The best shape of cluster for the t–J model on the ruby lattice at n = 1/3

Spin-½ electrons move on an infinite two-dimensional lattice with sites A, B, C, D, E and F in each cell, and the operators c are projected so that no site is doubly occupied. Each cell's bonds, with the far end's cell offset in brackets, are of two types:
  α: A–B, A–F, B–C, C–D, D–E, E–F
  β: A–C(1,0), F–D(1,0), A–E(0,1), B–D(0,1), E–C(1,−1), F–B(1,−1)
Each site has four bonds.

  H = Σ_bonds [−t T_ij + J(S_i·S_j − (1/4) n_i n_j)],

with T_ij = Σ_σ (c†_iσ c_jσ + h.c.), n_i = n_i↑ + n_i↓ and S_i the spin at i. Here t = 1 and J = 0.3. There are n = 1/3 electrons per site, or 2 per cell, and e is the ground-state energy per site.

Which of these clusters of five sites gives the highest lower bound on e? Sites are named by position, so B10 is site B of cell (1,0).
  (a) A00 B00 C00 C10 D10
  (b) A00 B00 C00 D00 E01
  (c) A00 B00 C00 C01 D01
  (d) A00 B00 C00 F00 D01
  (e) A00 B00 C00 E01 C10
  (f) A00 B00 C00 D01 E01
  (g) A00 B00 E01 B10 C10
  (h) A00 B00 F00 E01 C10
  (i) A00 B00 D01 E01 C10

Bounds are rounded outwards (lower ones down, upper ones up). Gaps come from the printed numbers.

Averaging a ground state over the lattice's symmetries keeps its energy and gives equivalent terms equal means. All sites are equivalent. So if a cluster operator h has the same total coefficient, for each type of term, as one cell of H − μ Σ n_i, then 6e − 2μ = ⟨h⟩, which is at least the lowest level λ of h over all sectors of particle number and Sᶻ. Each bound has its own best μ, and a cluster's means refer to a mixture of the lowest states of h with the right density. A cell has six α bonds and six β bonds, so with the sites numbered as listed, equal weights are:
cluster | bonds | shape | weight of a bond (α, β) | of a site
(a) | α 12 23 45, β 14 | path | 2, 6 | 6/5
(b) | α 12 23 34, β 15 | path | 2, 6 | 6/5
(c) | α 12 23 45, β 25 | tree | 2, 6 | 6/5
(d) | α 12 14 23, β 25 | tree | 2, 6 | 6/5
(e) | α 12 23, β 14 15 45 | triangle, two dangling sites | 3, 2 | 6/5
(f) | α 12 23 45, β 15 24 | 4-ring, one dangling site | 2, 3 | 6/5
(g) | α 12 45, β 13 15 35 | triangle, two dangling sites | 3, 2 | 6/5
(h) | α 12 13, β 14 15 45 | triangle, two dangling sites | 3, 2 | 6/5
(i) | α 12 34, β 14 15 23 45 | triangle, 4-ring | 3, 3/2 | 6/5

Upper bounds come from trial states. Uncorrelated sites, filled at random, have energy −1/60. A Fermi sea with one fixed spin direction on each site (a net spin of 0.17 per site) gives e ≤ −0.7751. Separate strips holding 11/12 of the bonds, in matrix-product states of bond dimension 120, give e ≤ −0.8650. A gap is the distance from a lower bound to −0.8650, relative to the energy −1/60 + 0.8650 ≈ 0.8483 gained over the uncorrelated sites.

Each bound is at its best μ. N lists the particle numbers in one optimal mixture, with uncertified probabilities.
cluster | equal weights | optimized weights | gap | N | seconds
(a) | −1.3495 | −1.1891 | 38% | 1 (0.33), 2 (0.67) | 0.1
(b) | −1.3761 | −1.2161 | 41% | 1 (0.33), 2 (0.67) | 0.1
(c) | −1.3024 | −1.1577 | 35% | 1 (0.33), 2 (0.67) | <0.1
(d) | −1.3502 | −1.1802 | 37% | 1 (0.33), 2 (0.67) | 0.1
(e) | −1.1890 | −1.1430 | 33% | 1 (0.33), 2 (0.67) | 0.1
(f) | −1.1948 | −1.1412 | 33% | 1 (0.33), 2 (0.67) | <0.1
(g) | −1.1932 | −1.1406 | 32% | 1 (0.33), 2 (0.67) | <0.1
(h) | −1.1881 | −1.1176 | 30% | 1 (0.33), 2 (0.67) | <0.1
(i) | −1.1664 | −1.1372 | 32% | 1 (0.33), 2 (0.67) | <0.1

Cluster (h) is best after optimization, while with equal weights (i) is best. More bonds do not settle it: (i) has 6, against 5 in (h). Reweighting helps (d) most, by 0.1700.

The weights of (b), at μ = −2.74, round to
  h = −3.12 T_12 − 2.25 T_23 − 0.63 T_34 − 6 T_15 + 0.95 S_1·S_2 + 0.42 S_2·S_3 + 0.43 S_3·S_4 + 1.8 S_1·S_5 − 0.5 n_1 n_2 + 0.05 n_2 n_3 − 0.45 n_1 n_5 + 7.06 n_1 + 2.74 n_2 + 1.5 n_3 + 0.5 n_4 + 4.64 n_5.
With 0, 1, 2, … electrons the lowest levels are about 0.00, −1.817, −1.816, −1.00, 2.95, 13.66. The proved minimum gives e ≥ [−1.8173 − 2.74 × 2]/6 ≥ −1.2163. A separate certificate, not shown, has less rounded coefficients, and its own minimum over all particle numbers gives −1.2161.

The weights of (i), at μ = −2.42, round to
  h = −6(T_12 + T_34)/2 − 2.91 T_14 − 1.69(T_15 + T_45)/2 − 1.4 T_23 + 1.8(S_1·S_2 + S_3·S_4)/2 + 1.08 S_1·S_4 + 0.09(S_1·S_5 + S_4·S_5)/2 + 0.63 S_2·S_3 − 0.45(n_1 n_2 + n_3 n_4)/2 − 0.96 n_1 n_4 + 0.86(n_1 n_5 + n_4 n_5)/2 − 0.35 n_2 n_3 + 8.26(n_1 + n_4)/2 + 5.62(n_2 + n_3)/2 + 0.64 n_5.
The levels are about 0.00, −1.980, −1.985, −0.22, 5.19, 11.86. The proved minimum gives e ≥ [−1.9846 − 2.42 × 2]/6 ≥ −1.1375. A separate certificate with less rounded coefficients gives −1.1372.

For (h), at μ = −2.22, h is the sum over rows of the coefficient times the average of the operators.
operators | equal share | mean at equal shares (uncertified) | optimized coefficient, rounded
T_ij on β bonds, total −6:
  T_14, T_15 | 2/3 | 0.52 | −7.21
  T_45 | 1/3 | 0.61 | 1.21
S_i·S_j on β bonds, total 1.8:
  S_1·S_4, S_1·S_5 | 2/3 | −0.10 | 1.83
  S_4·S_5 | 1/3 | −0.03 | −0.03
n_i n_j on β bonds, total −0.45:
  n_1 n_4, n_1 n_5 | 2/3 | 0.13 | −3.61
  n_4 n_5 | 1/3 | 0.04 | 3.16
n_i, total 13.32:
  n_1 | 1/5 | 0.50 | 8.35
  n_2, n_3 | 2/5 | 0.24 | 3.21
  n_4, n_5 | 2/5 | 0.34 | 1.76
The terms that leave no choice add −6(T_12 + T_13)/2 + 1.8(S_1·S_2 + S_1·S_3)/2 − 0.45(n_1 n_2 + n_1 n_3)/2.
The levels are about 0.00, −2.266, −2.265, −1.17, 1.92, 11.05. The proved minimum gives e ≥ [−2.2663 − 2.22 × 2]/6 ≥ −1.1178. A separate certificate with less rounded coefficients gives −1.1176. Equal weights let ⟨n_1⟩ exceed ⟨n_2⟩ by 0.26, and the optimum brings both to about 0.33.

The gap 0.2526 of (h) splits among the terms of H by the difference of their uncertified means:
term | coefficient per site | mean in the bound | in the best trial state | part of the gap
T_ij on α bonds | −1 | 0.542 | 0.309 | 0.233
T_ij on β bonds | −1 | 0.540 | 0.529 | 0.011
S_i·S_j on α bonds | 0.3 | −0.044 | −0.018 | 0.008
Three smaller terms, not listed, make up 0.001.

Two shapes can share H, each adding its own λ. Pairing (h) with (a), (b), (c), (d), (e), (f), (g) or (i) gains nothing at this precision.

Result: −1.1176 ≤ e ≤ −0.8650, a gap of 30%. The lower bound comes from the separate certificate for cluster (h). The best mean-field energy found, −0.7751, is too high by 0.0899 to 0.3425.

With J set to zero, the optimized bounds become (a) −1.1735, (b) −1.2036, (c) −1.1357, (d) −1.1615, (e) −1.1199, (f) −1.1135, (g) −1.1170, (h) −1.0841 and (i) −1.1083, so the lead is unchanged.